Eight spin-polarized electrons in a three-dimensional parabolic dot

N = 8 spin-polarized electrons have H = Σ½(pᵢ² + rᵢ²) + ΣV(rᵢⱼ) on ℝ³, in oscillator units, with V = 0.25/r for each of 28 pair distances r. This is Hooke's atom with ω = 16 in atomic units. E is the ground-state energy.

Bounds are rounded outwards (lower ones down, upper ones up). Gaps come from the printed numbers.

Filling shells gives 1 × 1.5 + 3 × 2.5 + 4 × 3.5 = 23 for V = 0, of which 21.5 is internal. Keeping fractions x of the internal kinetic energy and y of the trap leaves 21.5√(xy).

Tangent: convexity in r² gives 1/r ≥ 3/(2 × 2.55) − r²/(2 × 2.55³). Over 28 pairs that uses 8 × 0.25/2.55³ = 0.12062 of the trap, so E ≥ 1.5 + 21.5√0.87938 + 10.5/2.55, at least 25.77.

Pairs: give them 0.02 of the kinetic energy and 0.14 of the trap, as 0.04p²/8 + 0.14r²/16 + 0.25/r each. Its levels are certified to be at least 0.1679 in odd states. So E ≥ 1.5 + 21.5√(0.98 × 0.86) + 28 × 0.1679 ≥ 25.93. Giving them everything, as Hall and Post do, yields 22.60.

Onsager: centre a countercharge 8 on the centre of mass, ρ = 0, filling a ball of radius 2.55. Its potential is at least 12(1 − ρ²/19.5075)/2.55, and its self-energy is 38.4/2.55. Spreading each electron in a ball of radius 2.55/∛8 costs at most 0.9∛8/2.55. As field energy is positive, ΣV + 0.12062 × ½Σρᵢ² ≥ 0.25 × (22.588 − 5.647) up to rounding, so E ≥ 1.5 + 21.5√0.87938 + 4.235, at least 25.89.

From above, average the C(6, 4) determinants of least quanta at internal frequency Ω. By relative quanta q, with 1/r in units of √(Ω/2π):
q | pairs | ⟨1/r⟩ | product
1 | 20 | 4/3 | 26.667
3 | 8 | 1 | 8.000
The sum is 34.667, so the energy is 1.5 + 10.75(Ω + 1/Ω) + 3.458√Ω, and Ω = 0.93 gives E ≤ 26.40.

Relative to the shift 26.40 − 23, the gaps are 19% for the tangent, 14% for pairs and 15% for Onsager, so 25.93 ≤ E ≤ 26.40.

For other N:
N | free | tangent point | tangent bound | radius | Onsager | Ω | upper
4 | 9 | 2.3 | 9.66 | 2.3 | 9.62 | 0.95 | 9.79
7 | 19.5 | 2.5 | 21.61 | 2.5 | 21.66 | 0.93 | 22.08
9 | 26.5 | 2.6 | 30.03 | 2.55 | 30.23 | 0.92 | 30.83
16 | 57 | 2.85 | 67.76 | 2.75 | 69.02 | 0.89 | 70.37